Lower bounds from smaller clusters, for charges (+4, −1, −1, −2) of masses (5, 2, 2, 1)

Four point charges move in continuous three-dimensional space, with H = Σ pᵢ²/2mᵢ + Σᵢ<ⱼ qᵢqⱼ/rᵢⱼ and ħ = 1. Particles 1 to 4 have charges +4, −1, −1, −2 and masses 5, 2, 2, 1. E is the bottom of the spectrum, at zero total momentum, with identical particles symmetric in space. Labels such as 12 name groups of particles. Bound E by splitting H.

Bounds are rounded outwards (lower ones down, upper ones up). Gaps, and percentages of them, come from the printed numbers.

If H is split into pieces, E is at least the sum of their ground energies. An attraction −g/r with kinetic energy νk²/2, where the momentum k is conjugate to the separation, has the ground energy −g²/(2ν). An isolated pair has ν = 1/mᵢ + 1/mⱼ:
attracting pairs | g | ν | energy alone
12, 13 | 4 | 0.7 | −80/7
14 | 8 | 1.2 | −80/3

Drop the repulsions (23, 24, 34) and divide each particle's kinetic energy equally among its attractions. Rounded down, the pairs get ν₁₂ = ν₁₃ = 17/30; ν₁₄ = 16/15, so E ≥ −½[2 × 16/(17/30) + 64/(16/15)] ≥ −58.24. Tuning the shares was found to gain under 1%.

At zero total momentum p₁ can be eliminated, and any combination Σcₙpₙ with cⱼ − cᵢ = 1 (and c₁ = 0) is conjugate to the separation of i and j. A semidefinite program picks
k₁₂ = p₂ + 0.14p₃ + 0.09p₄, ν₁₂ = 0.67
k₁₃ = 0.14p₂ + p₃ + 0.09p₄, ν₁₃ = 0.67
k₁₄ = 0.11p₂ + 0.11p₃ + p₄, ν₁₄ = 1.185
To three decimals, Σνk² is 0.697p₂² + 0.697p₃² + 1.196p₄² + 0.404p₂·p₃ + 0.398p₂·p₄ + 0.398p₃·p₄, and twice the kinetic energy is 0.7p₂² + 0.7p₃² + 1.2p₄² + 0.4p₂·p₃ + 0.4p₂·p₄ + 0.4p₃·p₄. Unrounded, the latter minus the former is positive semidefinite. So E ≥ −½[2 × 16/0.67 + 64/1.185] ≥ −50.89.

A triple can also keep part of a repulsion. Each takes a positive part of the kinetic form, which fixes its three ν (rounded here, with their shares of the isolated values; the rest of each is spent in triples that lack that pair). Its energy is at least inf (hφ)/φ for its Hamiltonian h and any φ > 0 (Barta). Here log φ is a polynomial of 255 terms in compactified distances, and Bernstein expansions verify the infimum. With optimized shares:
123: potential −1.32/r₁₂ − 1.32/r₁₃ + 1/r₂₃, with ν₁₂ = 0.2549 (36%), ν₁₃ = 0.2549 (36%), ν₂₃ = 0.2563 (26%). Its pair 12 alone would have −3.418, and the triple is above −4.203.
124 (and likewise 134): potential −2.68/r₁₂ − 4/r₁₄ + 2/r₂₄, with ν₁₂ = 0.4414 (63%), ν₁₄ = 0.5999 (50%), ν₂₄ = 0.7179 (48%). Its pair 14 alone would have −13.34, and the triple is above −14.807.
So E ≥ −4.203 − 2 × 14.807 ≥ −33.82.

From above, 200 correlated Gaussians give E ≤ −33.40, in ball arithmetic. Relative to that energy:
pieces | E ≥ | gap | seconds
pairs, equal shares | −58.24 | 74% | –
pairs, mixed momenta | −50.89 | 52% | 0.02
triples | −33.82 | 1.3% | 35
Thus −33.82 ≤ E ≤ −33.40, from the row for triples. Triples close 98% of the gap that pairs leave.

The rest is uncertified. The triples' own trial energies add up to −33.71, so up to about 26% of their gap comes from bounding them, and the rest from the splitting. With the repulsions dropped, the best triples would give about −50.6. In the Gaussian state the repulsion is 2.30 (23) and 11.1 (24, 34), or 77% of the pairs' gap of 17.49. Each triple's mean in that state exceeds its bound. The last column is the loss, relative to |E|, of the best splitting without that triple and its copies.
triple | mean | excess, over all copies | loss without it
123 | −4.094 | 0.109 | 7.7%
124 (×2) | −14.656 | 0.302 | 40%

The relaxations' optimal ⟨1/r⟩, beside the Gaussian state's:
pairs | coupling | pairs' optimum | triples' optimum | Gaussians
12, 13 | −4 | 5.97 | 4.0 | 3.95
14 | −8 | 6.75 | 6.0 | 6.08
23 | +1 | dropped | 2.2 | 2.30
24, 34 | +2 | dropped | 2.7 | 2.78